Ground-state energy of a 2:1 mixture of vortices with Z = 1 and 3 in 2 dimensions

Classical vortices of the species P and Q, with charges Z = 1 and 3, fill a plane in the proportions 2:1. The pair energy is −Z_i Z_j ln r. A rigid background of charge density −1 neutralizes them, so a formula unit takes the area 5. Bound E₀, the infimum of the energy per formula unit P₂Q over all periodic arrangements, with any cell.

Bounds are rounded outwards (lower ones down, upper ones up). Gaps and other differences come from the printed bounds.

Spread each charge over a disc of radius a. That can only lower the repulsions, and the smeared system's field energy is nonnegative. Undoing the self-energy and the change in the background's attraction leaves (Z²/2)(ln a − 1/4) − πZa²/4 per particle (Onsager, Lieb and Narnhofer). With one radius for all, the best area is ΣZ²/ΣZ = 11/5, so a = 0.8368 and E₀ ≥ −5.105 (bounds use the unrounded a). It's better to let each cover just the background that it neutralizes, which gives Z²(½ ln a − 3/8):
species | a | bound per particle | number
P | 0.56419 | −0.6611825 | 2
Q | 0.97721 | −3.4787646 | 1
The sum is E₀ ≥ −4.80113.

Neutral crystals can coexist as thick slabs, and their energies add. The table gives Ewald energies per particle. It has the pure crystals and the best compounds tried (overall or for this composition), whose free parameters are tuned within a range.
formula | structure type | if unmixed | change | value, at most
P | triangular | – | – | −0.6605587
Q | triangular | – | – | −3.4731507
PQ | checkerboard | −2.0668547 | 0.0035 | −2.0633247
PQ₂ | double rows (b/a = 3.78) | −2.5356200 | 0.0037 | −2.5319360
P₂Q | double rows (b/a = 2.75) | −1.5980894 | −0.00034 | −1.5984320
P₂Q | centred honeycomb | −1.5980894 | 0.011 | −1.5875877
P₂Q | snub square | −1.5980894 | 0.090 | −1.5078448
P₄Q | squares in squares | −1.2230771 | 0.0028 | −1.2203009
The lowest combination with the right composition is P₂Q, with E ≤ −4.79529. Here P₂Q is c2mm with a = 1.907 and b/a = 2.75, P at (0, 0.289), Q at (0, 0). This state is 0.00584 above the better smearing bound. Overlaps account (from unrounded values) for 5.6% (P–P), 8.4% (P–Q) and 0.4% (Q–Q), and field energy for the rest.

More generally, replace each pair energy by a smooth h_ij(r) that is no larger. If the matrix of Fourier transforms ĥ_ij(k) is positive semidefinite, the sum of h over all pairs and self-pairs is a sum of squares over k, so keeping k = 0 alone gives E₀ ≥ [Σ n_i n_j ∫(h_ij − v_ij)/5 − Σ n_i h_ii(0)]/2, where n = 2, 1 and v_ij is the true pair energy. A semidefinite program takes h_ij as a Gaussian-smoothed pair energy plus a polynomial in r² times a Gaussian, and interval arithmetic verifies it. Its dual is the relaxed optimum, a set of neighbour shells (uncertified, and counted only above 0.02 neighbours) that no crystal need have. The uniform discs aren't among these functions, which is why a low degree can do worse. The table has the nearest shell of each kind of pair. Gaps are relative to ΣZ² = 11, the coupling of a formula unit.
method | P around P | Q around P | Q around Q | lower bound | gap | seconds (per Gaussian width)
one radius | – | – | – | −5.105 | 2.8% | –
own radii | – | – | – | −4.80113 | 0.053% | –
degree 3 | 5.13 at 1.12 | 1.57 at 1.52 | 4.95 at 1.93 | −4.8223 | 0.25% | 0.2
degree 7 | 1.97 at 1.06 | 3.14 at 1.48 | 2.02 at 1.91 | −4.79937 | 0.037% | 0.2
degree 15 | 2.53 at 1.07 | 2.67 at 1.47 | 2.34 at 1.88 | −4.79678 | 0.014% | 0.5
degree 25 | 2.49 at 1.07 | 2.7 at 1.47 | 2.31 at 1.88 | −4.79677 | 0.013% | 1.2
So −4.79677 ≤ E₀ ≤ −4.79529. For comparison, P₂Q has 2 P around P at 1.04, 2 Q around P at 1.46 and 2 Q around Q at 1.91.

Do the species mix? For one species with Z = 1 at density 1, the same method proves an energy ε of at least −0.6605588 per particle. By scaling, a fully separated state, whatever its crystals, has E ≥ Σ n Z²(ε + ¼ ln Z) ≥ −4.79427, and the pure crystals above give E ≤ −4.79426. The combination above is lower, so mixing saves between 0.00102 and 0.00251 per formula unit.